Barta's bound for the XXZ model on a 9-site fragment of the face-centred cubic lattice

For 9 spins 1/2, H = Σ (−SᵢˣSⱼˣ − SᵢʸSⱼʸ + 2 SᵢᶻSⱼᶻ) over 13 bonds: 1–2, 1–4, 1–5, 2–3, 2–5, 2–6, 3–6, 4–5, 4–7, 5–7, 7–8, 7–9, 8–9. Bound the lowest energy E with total Sᶻ = 1/2, and the step from E to the lowest energy with Sᶻ = 3/2.

Bounds are rounded outwards (lower ones down, upper ones up) unless marked “about”, and the stars' minima are rounded down. Errors and the step's range come from the printed bounds.

Every exchange element is −1/2, though the graph has odd loops, so E ≥ min Hψ/ψ for any ψ > 0 on the 126 configurations with 4 spins down. If a counts antiparallel bonds, ψ = 1 has Hψ/ψ = 6.5 − 1.5a. As a is at most 9 and averages 13×2×4×5/(9×8) = 65/9, −7 ≤ E ≤ −4.333.

Take ψ = tᵃ with t = 1.38. Exchanging an antiparallel bond's spins adds −½t^(the change in a) to the diagonal energy. The worst configuration at each a:
a | configurations | down spins of the worst | Hψ/ψ
9 | 30 | {1,3,5,8} | −2.5 − ½(5 + 2t⁻¹ + 2t⁻²) ≥ −6.250
8 | 31 | {1,3,4,8} | −1.5 − ½(4t + 4) ≥ −6.260
7 | 32 | {3,4,5,7} | −0.5 − ½(4t² + t + 2) ≥ −5.999
6 | 16 | {3,6,7,8} | 0.5 − ½(3t² + t + 1 + t⁻²) ≥ −3.810
5 | 6 | {1,2,3,5} | 1.5 − ½(t⁴ + 2t² + t + 1) ≥ −3.408
4 | 9 | {1,2,4,5} | 2.5 − ½(t⁴ + t³ + 2t²) ≥ −2.532
3 | 2 | {1,2,3,6} | 3.5 − ½(t⁴ + t² + t) ≥ 0.044
So E ≥ −6.260. Raising t worsens the row a = 8, and lowering it a = 9. Numerically, those values of a hold 24% and 67% of the true state's weight.

For comparison, a star of d bonds with Sᶻ = m has its lowest level at −Δ/4 − ½√((d+1)²/4 + (Δ² − 1)m²) if |m| ≤ (d − 1)/2, where Δ = 2 is the zz coupling. Its polarized states, at Δd/4, lie higher. H is half the sum of the stars of 2, 3 and 4 bonds around every site, with the minima −0.5 − ½√(1.5² + 3×0.5²), −0.5 − ½√(2² + 3×1²) and −0.5 − ½√(2.5² + 3×1.5²), so E ≥ ½(−4×1.367 − 2×1.823 − 3×2.303) = −8.0115.

The eigenvector certifies −5.82287 ≤ E ≤ −5.82286. Barta's and Rayleigh's bounds, each optimized, with parameters counted after symmetry and errors relative to that upper end:
  tᵃ (1 parameter): −6.254 (7.4%) and −5.664 (2.7%)
  a factor per bond and site (9 parameters): −6.014 (3.3%) and −5.807 (0.27%)
  + pairs at distance 2 (12 parameters): −5.874 (0.88%) and −5.8214 (0.025%)
  + all pairs (12 parameters): −5.874 (0.88%) and −5.8214 (0.025%)
Rayleigh's best t is about 1.672, and at its unrounded value Barta's bound is about −7.9.

With 3 spins down, such functions give [−5.019, −4.9203]. So by them alone the step lies between −5.019 + 5.8214 = 0.8024 and −4.9203 + 5.874 = 0.9537. That sector's eigenvector certifies [−4.92189, −4.92188], and the two eigenvectors narrow the difference to [0.90097, 0.90099].